Foreseeing from small pieces where a 2-RDM bound needs help: three Si–H σ bonds and one Si–Si π bond of disilene

Disilene (H₄Si₂, SMILES [SiH2]=[SiH2], with its heavy atoms numbered from the left). Bond lengths in Å: Si1–Si2 2.20; Si1–H3, Si2–H5, Si2–H6 1.47. We keep 8 electrons in 8 localized RHF/6-31G* orbitals, and freeze the other 24. Filled in the mean field: 1 = σ(Si1–H3), 2 = σ(Si2–H5), 3 = σ(Si2–H6), 4 = π(Si1–Si2). Empty: 5 = π*(Si1–Si2), 6 = σ*(Si1–H3), 7 = σ*(Si2–H5), 8 = σ*(Si2–H6).

H = Σ h_pq E_pq + ½ Σ (pq|rs)(E_pq E_rs − δ_qr E_ps), where E_pq = a_p†a_q + b_p†b_q, and a and b annihilate up and down electrons. Our bounds are for this finite model, defined by these rounded integrals, with h_pq = h_qp, (pq|rs) = (qp|rs) = (rs|pq) and all others zero. Repulsion integrals under 12 were replaced by their mean field. All energies are in millihartree.
h11 = −2201, h22 = −2443, h33 = −2472, h44 = −2023, h55 = −1899, h66 = −1574, h77 = −1834, h88 = −1844, h12 = 19, h13 = 5, h14 = −55, h15 = 19, h16 = −36, h17 = 4, h23 = −65, h24 = 55, h25 = 19, h26 = 4, h27 = −96, h28 = −65, h34 = 55, h35 = 19, h37 = −65, h38 = −86, h45 = 128, h46 = −37, h47 = 37, h48 = 37, h56 = −53, h57 = −53, h58 = −53, h67 = 72, h68 = −43, h78 = −51
(11|11) = 577, (11|22) = 142, (11|33) = 156, (11|44) = 236, (11|55) = 248, (11|66) = 500, (11|77) = 158, (11|88) = 162, (22|22) = 577, (22|33) = 277, (22|44) = 236, (22|55) = 248, (22|66) = 158, (22|77) = 500, (22|88) = 300, (33|33) = 577, (33|44) = 236, (33|55) = 248, (33|66) = 162, (33|77) = 300, (33|88) = 500, (44|44) = 305, (44|55) = 293, (44|66) = 251, (44|77) = 251, (44|88) = 251, (55|55) = 299, (55|66) = 258, (55|77) = 258, (55|88) = 258, (66|66) = 479, (66|77) = 170, (66|88) = 171, (77|77) = 479, (77|88) = 315, (88|88) = 479
(15|15) = 13, (16|16) = 119, (25|25) = 13, (27|27) = 119, (28|28) = 16, (35|35) = 13, (37|37) = 16, (38|38) = 119, (45|45) = 89, (46|46) = 13, (47|47) = 13, (48|48) = 13, (56|56) = 14, (57|57) = 14, (58|58) = 14, (78|78) = 21
(11|14) = 16, (11|15) = −19, (11|16) = −85, (11|17) = 21, (11|26) = −13, (11|27) = 17, (11|38) = 12, (11|45) = 64, (11|46) = 19, (11|56) = 13, (22|16) = 17, (22|17) = −13, (22|24) = −16, (22|25) = −19, (22|26) = 21, (22|27) = −85, (22|37) = 33, (22|38) = 42, (22|45) = −64, (22|47) = −19, (22|57) = 13, (22|78) = 26, (33|16) = 12, (33|27) = 42, (33|28) = 33, (33|34) = −16, (33|35) = −19, (33|38) = −85, (33|45) = −64, (33|48) = −19, (33|58) = 13, (33|78) = 26, (44|16) = 31, (44|27) = 31, (44|38) = 31, (44|78) = −12, (55|16) = 31, (55|27) = 31, (55|38) = 31, (66|14) = 13, (66|15) = −13, (66|16) = −73, (66|17) = 15, (66|26) = −12, (66|27) = 17, (66|38) = 15, (66|45) = 66, (66|78) = −12, (77|16) = 17, (77|17) = −12, (77|24) = −13, (77|25) = −13, (77|26) = 15, (77|27) = −73, (77|37) = 22, (77|38) = 42, (77|45) = −66, (77|78) = 16, (88|16) = 15, (88|27) = 42, (88|28) = 22, (88|34) = −13, (88|35) = −13, (88|38) = −73, (88|45) = −66, (88|78) = 16
(16|45) = 13, (27|45) = −13, (28|78) = 14, (37|78) = 14, (38|45) = −13

We want to raise a lower bound on the energy E of the lowest singlet. In a large molecule, trying every condition would be too slow. Can small pieces of it, as in the method of increments, tell us which to add? The variational 2-RDM (two-electron reduced density matrix) lower bound, or bootstrap, is a semidefinite program. Its unknowns are the one- and two-body moments (expectation values), and it minimizes ⟨H⟩ under conditions that the true state meets. The moments that it finds, the minimizer, need not be those of any state. They can be taken real, and averaged over spin rotations. We start with the sum rules ⟨N⟩ = 8, ⟨E_pq N⟩ = 8⟨E_pq⟩ and ⟨S²⟩ = 0, and with ⟨O†O⟩ ≥ 0 for every O that removes two electrons (the P condition), adds two (Q) or moves one (G). At each step we try several further conditions, and keep the cheapest that gains at least two thirds as much as the best.

For orbital 1, say, α1 = a1†a1, β1 = b1†b1, α1′ = 1 − α1, n1 = E11, and m1 = 2 − n1. A configuration lists the number of electrons in each orbital. The upper bound comes from a truncated configuration-interaction (CI) trial state, here multireference CISD (up to two electrons moved from 22220000 or 22202000), at −11169.880. Its main configurations, with their weights rounded down, are 22220000 90.0%, 22202000 7.0%, 20220020 0.75%, 22020002 0.75%, 02220200 0.75%, 12212000 0.08%. We build several such states with the help of full CI, which is affordable here, and pick one with a small error. Full CI also guides the search, by showing how much is left to gain. Numbers are computed in floating point unless they are called proved. Proved bounds are rounded outwards. Unproved energies and gains can be off by 1 in their last digit, as we round them so that they add up. Working uses the printed numbers, an expectation value given without working uses the unrounded moments, and a 0 may be a small number rounded.

We group each empty orbital with the filled one with which it has the largest exchange integral (pq|pq), which gives {1,6}, {2,7}, {3,8} and {4,5}. A piece is a few of these groups, with the other orbitals frozen at their mean-field occupations. P, Q and G are exact for two electrons or two holes, so the error starts with pairs of groups. We compare them with the lowest singlet of each such piece that has two to four empty orbitals.
piece | filled orbitals | largest integral that excites both | gap
{1,2,6,7} | σ(Si1–H3) and σ(Si2–H5) | none | 0.041
{1,3,6,8} | σ(Si1–H3) and σ(Si2–H6) | none | 0.002
{1,4,5,6} | σ(Si1–H3) and π(Si1–Si2) | (16|45) = 13 | 0.535
{2,3,7,8} | σ(Si2–H5) and σ(Si2–H6) | none | 0.258
{2,4,5,7} | σ(Si2–H5) and π(Si1–Si2) | (27|45) = −13 | 0.535
{3,4,5,8} | σ(Si2–H6) and π(Si1–Si2) | (38|45) = −13 | 0.535
If these errors simply added, the whole bound's would be 1.906.

Step 1. P, Q and G give −11173.777, which leaves a gap of 3.897. We show a few of the moments, rounded, in units of 10⁻⁵. We mostly pick ones that differ a lot from the trial state's, or that a test below depends on.
moment | meaning | trial state | minimizer
m1m2 | holes in σ(Si1–H3) times holes in σ(Si2–H5) | 1 | 2531
m1n6 | holes in σ(Si1–H3) times electrons in σ*(Si1–H3) | 3305 | 3912
m1n7 | holes in σ(Si1–H3) times electrons in σ*(Si2–H5) | 8 | 2236
m2n6 | holes in σ(Si2–H5) times electrons in σ*(Si1–H3) | 8 | 2436
E41² | a pair from σ(Si1–H3) to π(Si1–Si2) | 793 | 1985
E72² | a pair from σ(Si2–H5) to σ*(Si2–H5) | −17803 | −19175
E83² | a pair from σ(Si2–H6) to σ*(Si2–H6) | −17775 | −19058
Against the trial state, the minimizer changes the terms of H that move no electrons by +7.18. Among the others, it saves most on moving a pair from σ(Si2–H5) to σ*(Si2–H5) (−1.63), then a pair from σ(Si2–H6) to σ*(Si2–H6) (−1.53), then a pair from σ(Si1–H3) to σ*(Si1–H3) (−1.46).
With K = n5 + n6 + n7 + n8 electrons excited, ⟨K(K − 1)⟩/⟨K⟩ would be 1 for double excitations alone. It is 1.07 in the trial state and 1.91 in the minimizer, whose excitations come in larger bunches.

To find the numbered tests, we scan thousands of simple inequalities at the minimizer, and pick a few that it breaks, favouring short ones with a large estimated gain.

Erdahl's T1 condition is ⟨O†O + OO†⟩ ≥ 0 for any sum O of products of three annihilators. The three-body terms cancel.
(1) This tests the amplitude for moving a pair from σ(Si1–H3) to π(Si1–Si2) with the T1 operators u = a1b1a6 and v = a4b4a6, writing (u,v) for ⟨u†v + vu†⟩.
(u,u) = ⟨α1β1α6 + α1′β1′α6′⟩ = ⟨α6 + α1′β1′ − α1′α6 − β1′α6⟩ = 1003 + 1002 − 978 − 978 = 49
(v,v) = ⟨α4β4α6 + α4′β4′α6′⟩ = ⟨α6 + α4′β4′ − α4′α6 − β4′α6⟩ = 1003 + 7397 − 321 − 320 = 7759
(u,v) = ⟨a4†b4†b1a1⟩ = 993
For O = 10u − v, (O,O) = 100(49) + 7759 − 20(993) = −7201, which is impossible. The trial state gives 3980.

T2 is like T1, but for products of a creator followed by two annihilators. Braces limit O to some orbitals. Doublet or quartet limits O to that spin. We can ask that a few orbitals have a positive reduced density matrix, with only the electron numbers and spins that the other orbitals can complete. Its higher moments are new unknowns, shared with any other condition on those orbitals.
A condition's cost is its number of Lagrange multipliers: one for an equation or inequality, and r(r + 1)/2 for each spin block with r rows, which makes 6304 for P, Q and G. Its gain is the rise in the bound when we add it and solve again. Its gain in its piece is defined in the same way, for the piece made of its own orbitals, with the conditions kept so far that lie there.
condition | cost | gain in its piece | gain
T1 on {1,3,6,8} | 220 | 0.000 | 0.005
T1 on {1,4,5,6} | 220 | 0.527 | 0.409
quartet T2 on {3,4,5,8} | 300 | 0.527 | 0.298
density matrix of {1,2,6,7} | 945 | 0.041 | 0.449
density matrix of {2,3,7,8} | 945 | 0.258 | 0.489
density matrix of {2,4,5,7} | 945 | 0.535 | 0.504
We keep T1 on {1,4,5,6}, and the gap falls to 3.488.

Step 2. The unit is now 10⁻⁴.
moment | meaning | trial state | minimizer
m1m2 | holes in σ(Si1–H3) times holes in σ(Si2–H5) | 0 | 248
m2n6 | holes in σ(Si2–H5) times electrons in σ*(Si1–H3) | 1 | 230
m2n7 | holes in σ(Si2–H5) times electrons in σ*(Si2–H5) | 332 | 405
E42² | a pair from σ(Si2–H5) to π(Si1–Si2) | 78 | 193
E72² | a pair from σ(Si2–H5) to σ*(Si2–H5) | −1780 | −1917
⟨K(K − 1)⟩/⟨K⟩ is 1.83, against 1.07 in the trial state.

The negative eigenvalues of the whole T1 matrix, over spin orbitals, add up to −2892 in those units, with most weight on products of the orbitals 267 (5%), 257 (5%), 358 (4%) and 138 (4%). Those of T2 add up to −13740, led by 6†17 (2%), 2†17 (2%), 5†47 (2%) and 5†48 (2%).

(2) This tests the amplitude for moving a pair from σ(Si2–H5) to π(Si1–Si2) with the T1 operators u = a2b2a7 and v = a4b4a7.
(u,u) = ⟨α2β2α7 + α2′β2′α7′⟩ = ⟨α7 + α2′β2′ − α2′α7 − β2′α7⟩ = 104 + 105 − 101 − 101 = 7
(v,v) = ⟨α4β4α7 + α4′β4′α7′⟩ = ⟨α7 + α4′β4′ − α4′α7 − β4′α7⟩ = 104 + 742 − 48 − 47 = 751
(u,v) = ⟨a4†b4†b2a2⟩ = 97
For O = 9u − v, (O,O) = 81(7) + 751 − 18(97) = −428, which is impossible. The trial state gives 465.

T2′ extends T2 by letting each of its two squares add its own single annihilators, on any of the same orbitals, to O.
condition | cost | gain in its piece | gain
T1 on {1,2,6,7} | 220 | 0.027 | 0.028
quartet T2 on {2,3,7,8} | 300 | 0.252 | 0.199
density matrix of {2,4,5,7} | 945 | 0.535 | 0.511
T1 on {2,3,4,5,7,8} | 2695 | 1.812 | 1.568
T2′ on {1,3,6,8} | 2928 | 0.002 | 0.072
T2′ on {3,4,5,8} | 2928 | 0.535 | 0.447
We keep T1 on {2,3,4,5,7,8}, and the gap falls to 1.920.

Step 3.
moment | meaning | trial state | minimizer
m1m2 | holes in σ(Si1–H3) times holes in σ(Si2–H5) | 0 | 213
m2n6 | holes in σ(Si2–H5) times electrons in σ*(Si1–H3) | 1 | 198
E61² | a pair from σ(Si1–H3) to σ*(Si1–H3) | −1777 | −1896
E72² | a pair from σ(Si2–H5) to σ*(Si2–H5) | −1780 | −1886
E87n6 | an electron from σ*(Si2–H5) to σ*(Si2–H6), times electrons in σ*(Si1–H3) | 0 | 149
⟨K(K − 1)⟩/⟨K⟩ is 1.49, against 1.07 in the trial state.

(3) This tests the amplitude for moving an electron from σ*(Si2–H5) to σ*(Si2–H6) with the T1 operators u = a2a6a7, v = a2a6a8 and w = a4a6a7.
(u,u) = ⟨α2α6α7 + α2′α6′α7′⟩ = ⟨α2′ − α2′α6 − α2′α7 + α6α7⟩ = 104 − 50 − 94 + 43 = 3
(v,v) = ⟨α2α6α8 + α2′α6′α8′⟩ = ⟨α2′ − α2′α6 − α2′α8 + α6α8⟩ = 104 − 50 − 13 + 34 = 75
(w,w) = ⟨α4α6α7 + α4′α6′α7′⟩ = ⟨α4′ − α4′α6 − α4′α7 + α6α7⟩ = 764 − 14 − 13 + 43 = 780
(u,v) = ⟨−a8†a7α2′ + a8†a7α6⟩ = −1 + 38 = 37
(u,w) = ⟨−a4†a2 + a4†a2α6 + a4†a2α7⟩ = −(−62) + (−5) + (−1) = 56
(v,w) = ⟨a2†a8†a7a4⟩ = 0
For O = 16u − 6v − w, (O,O) = 256(3) + 36(75) + 780 − 192(37) − 32(56) + 12(0) = −4648, which is impossible. The trial state gives 3939.

From here on, if no candidate gains much, we also try T2′ on one or two pieces of three groups, which we pick by an estimate on the whole molecule.
condition | cost | gain in its piece | gain
T1 on {2,3,7,8} | 220 | 0.252 | 0.000
T1 on {2,4,5,7} | 220 | 0.527 | 0.000
T1 on {3,4,5,8} | 220 | 0.527 | 0.000
density matrix of {2,4,5,7} | 945 | 0.535 | 0.033
T2′ on {1,2,6,7} | 2928 | 0.041 | 0.232
T2′ on {1,3,6,8} | 2928 | 0.002 | 0.093
quartet T2 on {1,2,3,6,7,8} | 4095 | 0.597 | 0.277
The last addition has cut the gain of the density matrix of {2,4,5,7} from 0.511 to 0.033. We keep T2′ on {1,2,6,7}, and the gap falls to 1.688.

Step 4.
moment | meaning | trial state | minimizer
m1m3 | holes in σ(Si1–H3) times holes in σ(Si2–H6) | 0 | 196
m1n7 | holes in σ(Si1–H3) times electrons in σ*(Si2–H5) | 1 | 60
m3n6 | holes in σ(Si2–H6) times electrons in σ*(Si1–H3) | 0 | 194
E72² | a pair from σ(Si2–H5) to σ*(Si2–H5) | −1780 | −1873
E87m1 | an electron from σ*(Si2–H5) to σ*(Si2–H6), times holes in σ(Si1–H3) | 0 | 102
Against the trial state, the minimizer changes the terms of H that move no electrons by +5.04. Among the others, it saves most on moving a pair from σ(Si2–H5) to σ*(Si2–H5) (−1.10), then a pair from σ(Si1–H3) to σ*(Si1–H3) (−1.07), then a pair from σ(Si2–H6) to σ*(Si2–H6) (−1.02).
⟨K(K − 1)⟩/⟨K⟩ is 1.42, against 1.07 in the trial state.

The negative eigenvalues of T1 add up to −1039, led by 127 (6%), 368 (6%), 138 (5%) and 118 (5%). Those of T2 add up to −5074, led by 6†18 (4%), 3†18 (2%), 8†36 (2%) and 6†16 (2%).

(4) This tests the amplitude for moving an electron from σ*(Si2–H5) to σ*(Si2–H6) with the T1 operators u = a1a2a7 and v = a1a2a8.
(u,u) = ⟨α1α2α7 + α1′α2′α7′⟩ = ⟨α7 + α1′α2′ − α1′α7 − α2′α7⟩ = 96 + 16 − 16 − 92 = 4
(v,v) = ⟨α1α2α8 + α1′α2′α8′⟩ = ⟨α8 + α1′α2′ − α1′α8 − α2′α8⟩ = 95 + 16 − 48 − 12 = 51
(u,v) = ⟨a8†a7 − a8†a7α1′ − a8†a7α2′⟩ = 1 − 26 − 0 = −25
For O = 3u + v, (O,O) = 9(4) + 51 + 6(−25) = −63, which is impossible. The trial state gives 110.

condition | cost | gain in its piece | gain
quartet T2 on {1,3,6,8} | 300 | 0.000 | 0.013
quartet T2 on {3,4,5,8} | 300 | 0.527 | 0.002
density matrix of {1,2,6,7} | 945 | 0.000 | 0.147
density matrix of {1,4,5,6} | 945 | 0.008 | 0.075
density matrix of {2,4,5,7} | 945 | 0.535 | 0.021
T1 on {1,2,4,5,6,7} | 2695 | 0.643 | 0.121
T2′ on {2,3,7,8} | 2928 | 0.258 | 0.000
quartet T2 on {1,2,3,6,7,8} | 4095 | 0.352 | 0.098
T2′ on {2,3,4,5,7,8} | 30201 | 0.162 | 0.239
We keep T2′ on {2,3,4,5,7,8}, and the gap falls to 1.449.

Step 5. The unit is now 10⁻⁵.
moment | meaning | trial state | minimizer
m1n7 | holes in σ(Si1–H3) times electrons in σ*(Si2–H5) | 8 | 559
m1n8 | holes in σ(Si1–H3) times electrons in σ*(Si2–H6) | 4 | 1848
n6n8 | electrons in σ*(Si1–H3) times electrons in σ*(Si2–H6) | 3 | 1834
E61² | a pair from σ(Si1–H3) to σ*(Si1–H3) | −17773 | −18665
E87m1 | an electron from σ*(Si2–H5) to σ*(Si2–H6), times holes in σ(Si1–H3) | −4 | 954
⟨K(K − 1)⟩/⟨K⟩ is 1.32, against 1.07 in the trial state.

(5) This tests the amplitude for moving an electron from σ*(Si2–H5) to σ*(Si2–H6) with the T1 operators u = a1a2a7, v = a1a2a8 and w = a2a7a8.
(u,u) = ⟨α1α2α7 + α1′α2′α7′⟩ = ⟨α7 + α1′α2′ − α1′α7 − α2′α7⟩ = 949 + 146 − 144 − 913 = 38
(v,v) = ⟨α1α2α8 + α1′α2′α8′⟩ = ⟨α8 + α1′α2′ − α1′α8 − α2′α8⟩ = 935 + 146 − 461 − 28 = 592
(w,w) = ⟨α2α7α8 + α2′α7′α8′⟩ = ⟨α2′ − α2′α7 − α2′α8 + α7α8⟩ = 1001 − 913 − 28 + 15 = 75
(u,v) = ⟨a8†a7 − a8†a7α1′ − a8†a7α2′⟩ = 6 − 242 − 0 = −236
(u,w) = ⟨−a8†a1α2′ + a8†a1α7⟩ = −(−23) + 16 = 39
(v,w) = ⟨a7†a1α2′ − a7†a1α8⟩ = −23 − 14 = −37
For O = 7u + 2v − w, (O,O) = 49(38) + 4(592) + 75 + 28(−236) − 14(39) − 4(−37) = −2701, which is impossible. The trial state gives 4789.

condition | cost | gain in its piece | gain
T1 on {3,4,5,8} | 220 | 0.527 | 0.000
quartet T2 on {2,3,7,8} | 300 | 0.252 | 0.000
quartet T2 on {2,4,5,7} | 300 | 0.527 | 0.000
density matrix of {1,2,6,7} | 945 | 0.000 | 0.144
density matrix of {1,3,6,8} | 945 | 0.002 | 0.128
T1 on {1,2,4,5,6,7} | 2695 | 0.643 | 0.114
T1 on {1,3,4,5,6,8} | 2695 | 0.596 | 0.072
T2′ on {1,4,5,6} | 2928 | 0.008 | 0.048
quartet T2 on {1,2,3,6,7,8} | 4095 | 0.352 | 0.093
quartet T2 on {2,3,4,5,7,8} | 4095 | 0.000 | 0.000
We keep the density matrix of {1,2,6,7}, and the gap falls to 1.305.

Step 6. The unit is now 10⁻⁴.
moment | meaning | trial state | minimizer
m1m3 | holes in σ(Si1–H3) times holes in σ(Si2–H6) | 0 | 102
m1n8 | holes in σ(Si1–H3) times electrons in σ*(Si2–H6) | 0 | 103
m3n6 | holes in σ(Si2–H6) times electrons in σ*(Si1–H3) | 0 | 103
E61² | a pair from σ(Si1–H3) to σ*(Si1–H3) | −1777 | −1860
E72² | a pair from σ(Si2–H5) to σ*(Si2–H5) | −1780 | −1865

The negative eigenvalues of T1 add up to −503, led by 138 (8%), 456 (6%), 156 (6%) and 348 (5%). Those of T2 add up to −2098, led by 4†16 (3%), 1†45 (2%), 6†16 (2%) and 6†45 (2%).

(6) This tests the amplitude for moving an electron from σ*(Si1–H3) to σ*(Si2–H6) with the T1 operators u = a1a3a6 and v = a1a3a8.
(u,u) = ⟨α1α3α6 + α1′α3′α6′⟩ = ⟨α6 + α1′α3′ − α1′α6 − α3′α6⟩ = 95 + 25 − 91 − 25 = 4
(v,v) = ⟨α1α3α8 + α1′α3′α8′⟩ = ⟨α8 + α1′α3′ − α1′α8 − α3′α8⟩ = 93 + 25 − 26 − 90 = 2
(u,v) = ⟨a8†a6 − a8†a6α1′ − a8†a6α3′⟩ = 14 − 4 − 2 = 8
For O = u − v, (O,O) = 4 + 2 − 2(8) = −10, which is impossible. The trial state gives 1.8.

condition | cost | gain in its piece | gain
T1 on {2,3,7,8} | 220 | 0.252 | 0.000
T1 on {2,4,5,7} | 220 | 0.527 | 0.000
quartet T2 on {1,4,5,6} | 300 | 0.000 | 0.014
density matrix of {1,3,6,8} | 945 | 0.002 | 0.056
density matrix of {3,4,5,8} | 945 | 0.535 | 0.000
T1 on {1,2,3,6,7,8} | 2695 | 0.315 | 0.011
T1 on {1,2,4,5,6,7} | 2695 | 0.582 | 0.086
T2′ on {1,3,6,8} | 2928 | 0.002 | 0.026
T2′ on {1,3,4,5,6,8} | 30201 | 0.685 | 0.141
We keep T2′ on {1,3,4,5,6,8}, and the gap falls to 1.164.

At four of the six steps, a condition with the largest gain in its piece also gained most in the whole. These six additions cost 67190. Leaving out each addition in turn would lose 0.001, 0.001, 0.000, 0.201, 0.072 and 0.141. So T2′ on {1,2,6,7} could now be dropped. For comparison, P, Q and G would leave 1.246 with all of T1 at a cost of 15792, or 0.770 with all of T2′ at a cost of 164856.

For the conditions that we kept, the Lagrange multipliers write H as a constant plus terms with nonnegative expectation values (a sum-of-squares certificate, too long to print). Rounding them and the trial state, checking in exact arithmetic and rounding the result outwards proves −11171.044 ≤ E ≤ −11169.879.
Evaluating the certificate in the trial state shows where the remaining gap is, rounded so as to add up: 0.153 in P, 0.229 in Q, 0.327 in G, 0.004 in T1 on {1,4,5,6}, 0.005 in T1 on {2,3,4,5,7,8}, 0.224 in T2′ on {2,3,4,5,7,8}, 0.114 in the density matrix of {1,2,6,7} and 0.108 in T2′ on {1,3,4,5,6,8}. The other condition has under 0.001. Full CI gives −11170.618, so 0.738 of the gap is the trial state's own error.